Confinement by zero-point motion across flat valleys

(a) A particle in four dimensions has H = −∇² + V with V = 18x²y² + x²z²/2 + 2x²u² + 18y²z² + y²u²/2 (ħ²/2m = 1). E₀ is its lowest energy. V vanishes along every axis. Show that the spectrum is discrete all the same, and enclose E₀.
(b) As in (a), with V = 18x²y² + 18x²z² + 2x²u² + 18y²z² + y²u²/2.

Bounds are rounded outwards (lower ones down, upper ones up), and the constant 1.018 is rounded down. Percentage gaps come from the rounded numbers as printed.

(a) Split each term 2kx²y² of V into equal halves. One borrows a share s of y's kinetic energy, with −s∂²/∂y² + kx²y² ≥ √(sk)|x|, and the other borrows likewise from x. What is left separates, and −μ∂²/∂x² + g|x| ≥ 1.018(μg²)^(1/3) by the first zero of Ai′. That operator has a discrete spectrum, so H has too.

Let x lend 9/64, y lend 9/64, z lend 1/4 and u lend 1/4 to each term that contains it. Then
  x: μ = 1 − 3(9/64) = 37/64, g = √((9/64)·9) + √((1/4)·(1/4)) + √((1/4)·1) = 9/8 + 1/4 + 1/2 = 15/8, μg² = 8325/4096
  y: μ = 1 − 3(9/64) = 37/64, g = √((9/64)·9) + √((1/4)·9) + √((1/4)·(1/4)) = 9/8 + 3/2 + 1/4 = 23/8, μg² = 19573/4096
  z: μ = 1 − 2(1/4) = 1/2, g = √((9/64)·(1/4)) + √((9/64)·9) = 3/16 + 9/8 = 21/16, μg² = 441/512
  u: μ = 1 − 2(1/4) = 1/2, g = √((9/64)·1) + √((9/64)·(1/4)) = 3/8 + 3/16 = 9/16, μg² = 81/512
so E₀ ≥ 1.018[(8325/4096)^(1/3) + (19573/4096)^(1/3) + (441/512)^(1/3) + (81/512)^(1/3)] > 4.52.

Upper bound. Let ψ² be Gaussian with variances (α, β, δ, ε) and mean 0, so that its kinetic energy is 1/(4α) + 1/(4β) + 1/(4δ) + 1/(4ε). Here ⟨V⟩ = 18αβ + αδ/2 + 2αε + 18βδ + βε/2. With α = 1/4, β = 1/6, δ = 1/4 and ε = 2/3, E₀ ≤ (1 + 3/2 + 1 + 3/8) + (3/4 + 1/32 + 1/3 + 3/4 + 1/18) = 1669/288 < 5.80.

So 4.52 ≤ E₀ ≤ 5.80, a gap of 22% of the upper bound.

(b) Let x lend 4/25, y lend 4/25, z lend 9/25 and u lend 4/25 to each term that contains it. Then
  x: μ = 1 − 3(4/25) = 13/25, g = √((4/25)·9) + √((9/25)·9) + √((4/25)·1) = 6/5 + 9/5 + 2/5 = 17/5, μg² = 3757/625
  y: μ = 1 − 3(4/25) = 13/25, g = √((4/25)·9) + √((9/25)·9) + √((4/25)·(1/4)) = 6/5 + 9/5 + 1/5 = 16/5, μg² = 3328/625
  z: μ = 1 − 2(9/25) = 7/25, g = √((4/25)·9) + √((4/25)·9) = 6/5 + 6/5 = 12/5, μg² = 1008/625
  u: μ = 1 − 2(4/25) = 17/25, g = √((4/25)·1) + √((4/25)·(1/4)) = 2/5 + 1/5 = 3/5, μg² = 153/625
so E₀ ≥ 1.018[(3757/625)^(1/3) + (3328/625)^(1/3) + (1008/625)^(1/3) + (153/625)^(1/3)] > 5.45.

Upper bound. Here ⟨V⟩ = 18αβ + 18αδ + 2αε + 18βδ + βε/2. With α = 1/6, β = 1/6, δ = 1/6 and ε = 2/3, E₀ ≤ (3/2 + 3/2 + 3/2 + 3/8) + (1/2 + 1/2 + 2/9 + 1/2 + 1/18) = 479/72 < 6.66.

So 5.45 ≤ E₀ ≤ 6.66, a gap of 18% of the upper bound.